Anticommuting sets for the Ising model in a tilted field on a pentagon

Each site has a spin ½ with Pauli matrices X, Y, Z, and a string is a product of these. Enclose the lowest eigenvalue E₀ of
  (a) H = Z₁Z₂ + Z₁Z₅ + Z₂Z₃ + Z₃Z₄ + Z₄Z₅ − 5X₁ − 5X₂ − 5X₃ − 5X₄ − 5X₅ − 2Z₁ − 2Z₂ − 2Z₃ − 2Z₄ − 2Z₅
  (b) H = 2Z₁Z₂ + 2Z₁Z₅ + 2Z₂Z₃ + 2Z₃Z₄ + 2Z₄Z₅ − 5X₁ − 5X₂ − 5X₃ − 5X₄ − 5X₅ − Z₁ − Z₂ − Z₃ − Z₄ − Z₅

Bounds are rounded outwards (lower ones down, upper ones up). Percentages come from the rounded numbers as printed.

(a) Giving each term its own lowest eigenvalue, E₀ ≥ −40. These terms anticommute:
  Z₁Z₂ with X₁, X₂
  Z₁Z₅ with X₁, X₅
  Z₂Z₃ with X₂, X₃
  Z₃Z₄ with X₃, X₄
  Z₄Z₅ with X₄, X₅
  X₁ with Z₁
  X₂ with Z₂
  X₃ with Z₃
  X₄ with Z₄
  X₅ with Z₅
A sum Σ aP of mutually anticommuting strings squares to Σ a², so it is at least −√(Σ a²). Splitting the terms into such groups,
  −5X₁ − 2Z₁ ≥ −√(25 + 4) = −√29
  −5X₂ − 2Z₂ ≥ −√(25 + 4) = −√29
  −5X₃ − 2Z₃ ≥ −√(25 + 4) = −√29
  −5X₄ − 2Z₄ ≥ −√(25 + 4) = −√29
  −5X₅ − 2Z₅ ≥ −√(25 + 4) = −√29
  Z₁Z₂ + Z₂Z₃ + Z₃Z₄ + Z₁Z₅ + Z₄Z₅ ≥ −5 (term by term)
and E₀ ≥ −5 − 5√29 ≥ −31.9259.

Putting a = ⟨P⟩ gives Σ⟨P⟩² ≤ 1 on any such set. These inequalities can be added with weights, even where the sets overlap. The weighted sets
  2 × {X₁, Z₁}
  2 × {X₂, Z₂}
  1 × {Z₁Z₂, X₁}
  2 × {X₃, Z₃}
  1 × {Z₂Z₃, X₂}
  2 × {X₄, Z₄}
  1 × {Z₃Z₄, X₃}
  2 × {X₅, Z₅}
  1 × {Z₁Z₅, X₅}
  1 × {Z₄Z₅, X₄}
add up to ⟨Z₁Z₂⟩² + ⟨Z₁Z₅⟩² + ⟨Z₂Z₃⟩² + ⟨Z₃Z₄⟩² + ⟨Z₄Z₅⟩² + 3⟨X₁⟩² + 3⟨X₂⟩² + 3⟨X₃⟩² + 3⟨X₄⟩² + 3⟨X₅⟩² + 2⟨Z₁⟩² + 2⟨Z₂⟩² + 2⟨Z₃⟩² + 2⟨Z₄⟩² + 2⟨Z₅⟩² ≤ 15. By Cauchy–Schwarz, with each squared coupling divided by its coefficient in that sum,
  ⟨H⟩² ≤ 15·(1 + 1 + 1 + 1 + 1 + 25/3 + 25/3 + 25/3 + 25/3 + 25/3 + 4/2 + 4/2 + 4/2 + 4/2 + 4/2) = 850,
so E₀ ≥ −5√34 ≥ −29.1548.

For an upper bound, take these blocks side by side (unnormalized, with Z = 1 on ↑):
  4|↑↑⟩ + 3|↑↓⟩ + 3|↓↑⟩ + 2|↓↓⟩ on sites 1 and 5, with ⟨X₁⟩ = ⟨X₅⟩ = 18/19, ⟨Z₁⟩ = ⟨Z₅⟩ = 6/19, ⟨Z₁Z₅⟩ = 1/19
  4|↑↑⟩ + 3|↑↓⟩ + 3|↓↑⟩ + 2|↓↓⟩ on sites 2 and 3, with ⟨X₂⟩ = ⟨X₃⟩ = 18/19, ⟨Z₂⟩ = ⟨Z₃⟩ = 6/19, ⟨Z₂Z₃⟩ = 1/19
  4|↑⟩ + 3|↓⟩ on site 4, with ⟨X₄⟩ = 24/25, ⟨Z₄⟩ = 7/25
A term's mean is the product of its parts' means in the blocks. This gives ⟨H⟩ = (6/19)·(6/19) + 1/19 + 1/19 + (6/19)·(7/25) + (7/25)·(6/19) − 5·(18/19) − 5·(18/19) − 5·(18/19) − 5·(24/25) − 5·(18/19) − 2·(6/19) − 2·(6/19) − 2·(6/19) − 2·(7/25) − 2·(6/19) ≤ −26.4518.

Hence −29.1548 ≤ E₀ ≤ −26.4518, a gap of 10% of the trial energy's depth below the spectrum's mean (at 0). Numerically (uncertified) E₀ ≈ −26.6110, so the lower bound has 94% of the slack. In the numerical ground state the sets have Σ⟨P⟩² ≈ 0.98, 0.98, 0.91, 0.98, 0.91, 0.98, 0.91, 0.98, 0.91, 0.91. Equality in the bound would need, among other things, ⟨Z₁Z₂⟩ ≈ −0.51, ⟨Z₁Z₅⟩ ≈ −0.51 and ⟨Z₂Z₃⟩ ≈ −0.51, where that state has −0.01, −0.01 and −0.01.

(b) Term by term, E₀ ≥ −40. Grouping the terms,
  −5X₁ + 2Z₁Z₂ ≥ −√(25 + 4) = −√29
  −5X₂ + 2Z₂Z₃ ≥ −√(25 + 4) = −√29
  −5X₃ + 2Z₃Z₄ ≥ −√(25 + 4) = −√29
  −5X₄ + 2Z₄Z₅ ≥ −√(25 + 4) = −√29
  −5X₅ + 2Z₁Z₅ ≥ −√(25 + 4) = −√29
  −Z₁ − Z₂ − Z₃ − Z₄ − Z₅ ≥ −5 (term by term)
and E₀ ≥ −5 − 5√29 ≥ −31.9259.

The weighted sets
  1 × {X₁, Z₁}
  1 × {X₂, Z₂}
  2 × {Z₁Z₂, X₁}
  1 × {X₃, Z₃}
  2 × {Z₂Z₃, X₂}
  1 × {X₄, Z₄}
  2 × {Z₃Z₄, X₃}
  1 × {X₅, Z₅}
  2 × {Z₁Z₅, X₅}
  2 × {Z₄Z₅, X₄}
add up to 2⟨Z₁Z₂⟩² + 2⟨Z₁Z₅⟩² + 2⟨Z₂Z₃⟩² + 2⟨Z₃Z₄⟩² + 2⟨Z₄Z₅⟩² + 3⟨X₁⟩² + 3⟨X₂⟩² + 3⟨X₃⟩² + 3⟨X₄⟩² + 3⟨X₅⟩² + ⟨Z₁⟩² + ⟨Z₂⟩² + ⟨Z₃⟩² + ⟨Z₄⟩² + ⟨Z₅⟩² ≤ 15. By Cauchy–Schwarz,
  ⟨H⟩² ≤ 15·(4/2 + 4/2 + 4/2 + 4/2 + 4/2 + 25/3 + 25/3 + 25/3 + 25/3 + 25/3 + 1 + 1 + 1 + 1 + 1) = 850,
so E₀ ≥ −5√34 ≥ −29.1548.

For an upper bound, take these blocks side by side:
  3|↑↑⟩ + 3|↑↓⟩ + 3|↓↑⟩ + 2|↓↓⟩ on sites 1 and 5, with ⟨X₁⟩ = ⟨X₅⟩ = 30/31, ⟨Z₁⟩ = ⟨Z₅⟩ = 5/31, ⟨Z₁Z₅⟩ = −5/31
  5|↑↑↑⟩ + 5|↑↑↓⟩ + 6|↑↓↑⟩ + 4|↑↓↓⟩ + 5|↓↑↑⟩ + 5|↓↑↓⟩ + 4|↓↓↑⟩ + 3|↓↓↓⟩ on sites 2, 3 and 4, with ⟨X₂⟩ = ⟨X₄⟩ = 172/177, ⟨Z₂⟩ = ⟨Z₄⟩ = 9/59, ⟨X₃⟩ = 170/177, ⟨Z₃⟩ = 23/177, ⟨Z₂Z₃⟩ = ⟨Z₃Z₄⟩ = −9/59
This gives ⟨H⟩ = 2·(5/31)·(9/59) + 2·(−5/31) + 2·(−9/59) + 2·(−9/59) + 2·(9/59)·(5/31) − 5·(30/31) − 5·(172/177) − 5·(170/177) − 5·(172/177) − 5·(30/31) − 5/31 − 9/59 − 23/177 − 9/59 − 5/31 ≤ −25.7891.

Hence −29.1548 ≤ E₀ ≤ −25.7891, a gap of 13% of the trial energy's depth below the spectrum's mean (at 0). Numerically E₀ ≈ −26.2429, so the lower bound has 87% of the slack. In the ground state the sets have Σ⟨P⟩² ≈ 0.93, 0.93, 0.95, 0.93, 0.95, 0.93, 0.95, 0.93, 0.95, 0.95. Equality in the bound would need, among other things, ⟨Z₁Z₂⟩ ≈ −0.51, ⟨Z₁Z₅⟩ ≈ −0.51 and ⟨Z₂Z₃⟩ ≈ −0.51, where that state has −0.18, −0.18 and −0.18.